Boundary terms in a cluster bound for the t–J model on the plaquette ladder at n = 1/4

Spin-½ electrons move on an infinite one-dimensional lattice with sites A, B, C and D in each cell, and the operators c are projected so that no site is doubly occupied. Each cell's bonds, with the far end's cell offset in brackets, are of three types:
  α (in plaquettes): A–B, C–D, with t = 1, J = 0.3
  β (in plaquettes): A–C, B–D, with t = 1, J = 0.3
  γ (between plaquettes): B–A(1), D–C(1), with t = 0.5, J = 0.07
Each site has three bonds.

  H = Σ_bonds [−t T_ij + J(S_i·S_j − (1/4) n_i n_j)],

with T_ij = Σ_σ (c†_iσ c_jσ + h.c.), n_i = n_i↑ + n_i↓ and S_i the spin at i. There are n = 1/4 electrons per site, or 1 per cell, and e is the ground-state energy per site.

Take the cluster A0 B0 C0 D0 A1, with sites numbered 1 to 5 in that order. Sites are named by position, so B1 is site B of cell 1. Which equalities between the means of equivalent operators raise its lower bound on e most, starting from equal weights?

Bounds are rounded outwards (lower ones down, upper ones up). Gaps and percentages come from the printed numbers.

Averaging a ground state over the lattice's symmetries keeps its energy and gives equivalent terms equal means. All sites are equivalent. So if a cluster operator h has the same total coefficient, for each type of term, as one cell of H − μ Σ n_i, then 4e − μ = ⟨h⟩, which is at least the lowest level λ of h over all sectors of particle number and Sᶻ. Each bound has its own best μ, and a cluster's means refer to a mixture of the lowest states of h with the right density. The cluster has the bonds α 12 34, β 13 24, γ 25. Equal weights give
  h = −(T_12 + T_13 + T_24 + T_25 + T_34) + 0.3(S_1·S_2 + S_1·S_3 + S_2·S_4 + S_3·S_4) − 0.075(n_1 n_2 + n_1 n_3 + n_2 n_4 + n_3 n_4) + 0.14 S_2·S_5 − 0.035 n_2 n_5 − μ[0.8(n_1 + n_2 + n_3 + n_4 + n_5)],
and e ≥ −0.6089 at μ ≈ −1.50. The largest sector has 30 states. Some of the means that should agree are (uncertified)
  T_12 0.541, T_34 0.475;
  T_13 0.475, T_24 0.541;
  n_1 0.265, n_2 0.358, n_3 0.257, n_4 0.265, n_5 0.105.

Upper bounds come from trial states. Uncorrelated sites, filled at random, have energy about −0.0052. A Fermi sea with one fixed spin direction on each site (a net spin of 0.12 per site) gives e ≤ −0.5158. Matrix-product states of bond dimension 16 and 40 give e ≤ −0.5372 and −0.5378. A gap is the distance from a lower bound to −0.5378, relative to the energy −0.0052 + 0.5378 = 0.5326 gained over the uncorrelated sites.

If operators F and G are equivalent in the lattice, a multiple of F − G may be added to h, and the best one forces ⟨F⟩ = ⟨G⟩. For the five types of operator whose means disagree most, among simple ones on up to three orbitals, imposing just the most violated relation gives
  n_2 − n_5, with mean 0.253: e ≥ −0.5823;
  T_24 − T_13, with mean 0.066: e ≥ −0.6082;
  T_12 − T_34, with mean 0.066: e ≥ −0.6082;
  n_2 T_34 − n_1 T_34, with mean 0.030: e ≥ −0.6077;
  n_2 T_13 − n_4 T_13, with mean 0.030: e ≥ −0.6077.
Each step below makes such trials and keeps the best, reoptimizing all coefficients. An arrow is a translation, and ~ another symmetry.
step | F | G | their sites | ⟨F⟩, ⟨G⟩ before | both after | lower bound | its rise as a share of the starting gap
1 | n_2 | n_5 | B0 ~ A1 | 0.358, 0.105 | 0.246 | −0.5823 | 37%
2 | n_2 T_13 | n_4 T_13 | B0 A0 C0 ~ D0 A0 C0 | 0.048, 0.032 | 0.042 | −0.5817 | 0.8%
3 | n_2 T_34 | n_1 T_34 | B0 C0 D0 ~ A0 C0 D0 | 0.047, 0.037 | 0.043 | −0.5814 | 0.4%
4 | n_3 | n_5 | C0 ~ A1 | 0.263, 0.238 | 0.247 | −0.5812 | 0.3%
5 | n_1 T_24 | n_3 T_24 | A0 B0 D0 ~ C0 B0 D0 | 0.045, 0.040 | 0.042 | −0.5811 | 0.1%
6 | T_14 | T_23 | A0 D0 ~ B0 C0 | 0.448, 0.432 | 0.439 | −0.5811 | 0%
7 | n_3 | n_1 | C0 ~ A0 | 0.252, 0.247 | 0.252 | −0.5810 | 0.1%
8 | T_13 | T_24 | A0 C0 ~ B0 D0 | 0.468, 0.455 | 0.466 | −0.5796 | 2.0%
9 | T_34 | T_12 | C0 D0 ~ A0 B0 | 0.462, 0.459 | 0.463 | −0.5795 | 0.1%

Steps 2, 3, 5 and 6 bring in operators that h did not contain. Rounded to three decimals, the final certificate, at μ = −1.551, adds to h
  2.547(n_2 − n_5) − 0.249(n_2 T_13 − n_4 T_13) − 1.078(n_2 T_34 − n_1 T_34) − 1.731(n_3 − n_5) + 0.245(n_1 T_24 − n_3 T_24) + 0.736(T_14 − T_23) + 1.393(n_3 − n_1) + 0.916(T_13 − T_24) + 0.222(T_34 − T_12).
With 0, 1, 2, … electrons the lowest levels are about 0.00, −0.767, −0.767, −0.39, 0.27, 5.26. The proved minimum gives e ≥ [−0.7672 − 1.551]/4 ≥ −0.5796. A separate certificate, not shown, has less rounded coefficients, and its own minimum over all particle numbers gives −0.5795.

Optimizing the weights of H's terms imposes 10 relations and gives −0.5810. Whole families, with S_ij = ½ c†_i σ c_j + h.c. (σ being the Pauli matrices), add to that:
family | more relations | lower bound | share of that gap closed
+ T_ij | 1 | −0.5803 | 1.6%
+ n_i n_j | 1 | −0.5807 | 0.7%
+ S_i·S_j | 1 | −0.5807 | 0.7%
+ n_k T_ij | 9 | −0.5807 | 0.7%
+ S_k·S_ij | 9 | −0.5807 | 0.7%
+ the families on up to two orbitals together | 3 | −0.5793 | 3.9%
+ the families on up to three orbitals together | 33 | −0.5793 | 3.9%
The single families' largest mismatches at the optimized weights are T_14 0.452 against T_23 0.428; n_2 n_3 0.031 against n_1 n_4 0.024; S_1·S_4 −0.018 against S_2·S_3 −0.023; n_2 T_34 0.044 against n_1 T_34 0.039; S_1·S_24 −0.029 against S_2·S_13 −0.033.
The families n_k n_i n_j and n_k S_i·S_j, with twelve relations in all, gain next to nothing alone and have no row. The last row took <0.1 s from a warm start, and the nine chosen relations reach 99.3% of its gain over their starting point.

The gap 0.0415 of the best bound splits among the terms of H by the difference of their uncertified means:
term | coefficient per site | mean in the bound | in the best trial state | part of the gap
T_ij on α bonds | −0.5 | 0.4635 | 0.4587 | 0.002
T_ij on β bonds | −0.5 | 0.4635 | 0.4704 | −0.003
T_ij on γ bonds | −0.25 | 0.4406 | 0.2734 | 0.042
Six smaller terms, not listed, make up 0.001.

Result: −0.5793 ≤ e ≤ −0.5378, a gap of 7.8%. The lower bound comes from adding the families on up to two orbitals together, by a separate certificate that is not shown. The best mean-field energy found, −0.5158, is too high by 0.0220 to 0.0635.